Ground state of 25 particles with the Yukawa repulsion exp(−r)/r on an open cylinder

25 identical classical particles lie on the cylinder ρ = 1, 0 ≤ z ≤ 8 (ρ is the distance from the z axis). Each of the 300 pairs adds v = exp(−r)/r, with r the straight-line distance. Enclose the lowest energy E₀ over all configurations.

Bounds are rounded outwards (lower ones down, upper ones up). Gaps come from the printed bounds, and shares of the gap are rounded so that they add up.

The tangent in r² at r = 5.95 gives v ≥ 0.0019598 − 4.2989×10⁻⁵r² (rounded outwards). All points lie in a ball of squared radius 17, so Σ_pairs r² ≤ 10625, and E₀ ≥ 0.1. A regular 25-gon at ρ = 1 has the distances 0.251, 0.497, 0.736, 0.964, 1.176, 1.369, 1.541, 1.689, 1.81, 1.902, 1.965, 1.996. Unrounded, they give v = 3.10, 1.22, 0.650, 0.396, 0.263, 0.186, 0.139, 0.109, 0.0905, 0.0785, 0.0714, 0.0681, so E₀ ≤ 160.

The best of 600 numerical descents (point group C2v), with its particles grouped by place on the meridian, and with distances and energies from the unrounded positions:
particles | ρ | z | azimuths φ (°) | nearest r | Σv within
5 | 1 | 0 | 0 71 144 215 287 | 1.16 to 1.17 | 1.7055
3 | 1 | 1.52 to 1.56 | 98 215 333 | 1.564 | 0.3069
3 | 1 | 2.7 to 2.78 | 35 155 276 | 1.57 to 1.58 | 0.3059
3 | 1 | 4 | 93 215 338 | 1.58 to 1.59 | 0.3074
3 | 1 | 5.22 to 5.3 | 35 155 276 | 1.57 to 1.58 | 0.3059
3 | 1 | 6.44 to 6.48 | 98 215 333 | 1.564 | 0.3069
5 | 1 | 8 | 0 71 144 215 287 | 1.16 to 1.17 | 1.7055
Pairs between rows add 7.0356. The total, verified and rounded up, gives E₀ ≤ 11.980.

Let K(x, x′) = Σ_m K_m(s, s′) cos m(φ − φ′), s being the place on the meridian. If each K_m is a positive semidefinite form in a few functions of s, then Σ_ij K, with i = j included, is a sum of squares. Subtracting it and sharing the one-body terms among the pairs gives E₀ ≥ 300 min [v − 2K(x, x′) + W(x) + W(x′)] with W = −K(x, x)/24. With functions adapted to the trial configuration above, a semidefinite program picks K at sampled positions, and the minimum is then bounded rigorously on small cells that cover all positions. Its dual, the relaxed optimum, is a pair distribution that no configuration need have. The table gives its (uncertified) particle count and mean z in zones cut midway between the rows above. Gaps are relative to 25a|v′(a)| = 8.51, with a = 1.57 the median nearest distance.
functions for m = 0, 1, … | relaxed optimum | lower bound | gap | seconds
6 4 | 5.73 at 0.05, 2.43 at 1.73, 3.44 at 2.92, 1.8 at 4, 3.47 at 5.09, 2.44 at 6.29, 5.69 at 7.95 | 7.74 | 50% | 6.3
8 6 4 | 5.51 at 0.02, 2.65 at 1.74, 2.39 at 2.49, 3.87 at 4, 2.13 at 5.45, 2.95 at 6.24, 5.5 at 7.99 | 10.17 | 21% | 6.8
11 10 8 5 | 4.94 at ≈0, 3.5 at 1.63, 2.95 at 2.95, 2.21 at 4, 2.96 at 5.05, 3.5 at 6.38, 4.94 at 8 | 11.654 | 3.8% | 8.6
13 12 12 11 9 6 | 4.6 at ≈0, 3.48 at 1.52, 3.01 at 2.85, 2.83 at 4, 3.02 at 5.16, 3.46 at 6.48, 4.6 at 8 | 11.870 | 1.3% | 17
13 12 12 12 12 9 4 | 4.6 at ≈0, 3.52 at 1.53, 2.94 at 2.86, 2.9 at 4.01, 2.96 at 5.16, 3.48 at 6.48, 4.6 at 8 | 11.861 | 1.4% | 14
Where the bound falls, the larger basis gained less than was lost in solving and verifying.

A harmonic costs nothing on a thin ring where its own sum vanishes. On the trial's first row of 5, the unrounded angles give Σ_ij cos m(φ − φ′) = 1×10⁻⁶, 0.003, 0.01, 1×10⁻⁵, 24.97 for m = 1 to 5. Of the best kernel's gap of 0.110 (with shares from unrounded values), 50% is the trial's Σ_ij K, led by m = 0 (45%) and m = 3 (4%). Passing from sampled positions to whole cells loses 19%, and the rest is pairs above the minimum.

The number n of particles with 0.75 < z < 7.25 is 15 in the trial and 15.8 in the best kernel's relaxed optimum. Once n is fixed, pairs with two, one or no particles there can have separate minima. For n = 15 a new kernel gives 105 × 0.037109 + 150 × 0.040187 + 45 × 0.043676 ≥ 11.889. One more kernel is made for n = 0 to 14 together and one for n = 16 to 25 together (58 s in all), and each n takes the best bound from any kernel, the earlier ones included:
n | E, at least
0 to 12 | 12.280
13 | 12.128
14 | 11.983
15 | 11.889
16 | 11.877
17 | 11.900
18 | 11.923
19 | 11.946
20 | 11.967
21 to 25 | 11.989
Bounds above 11.980 rule out all but n = 15 to 20 for a ground state. In all, 11.877 ≤ E₀ ≤ 11.980, a gap of 1.2% against the tangent's 140%.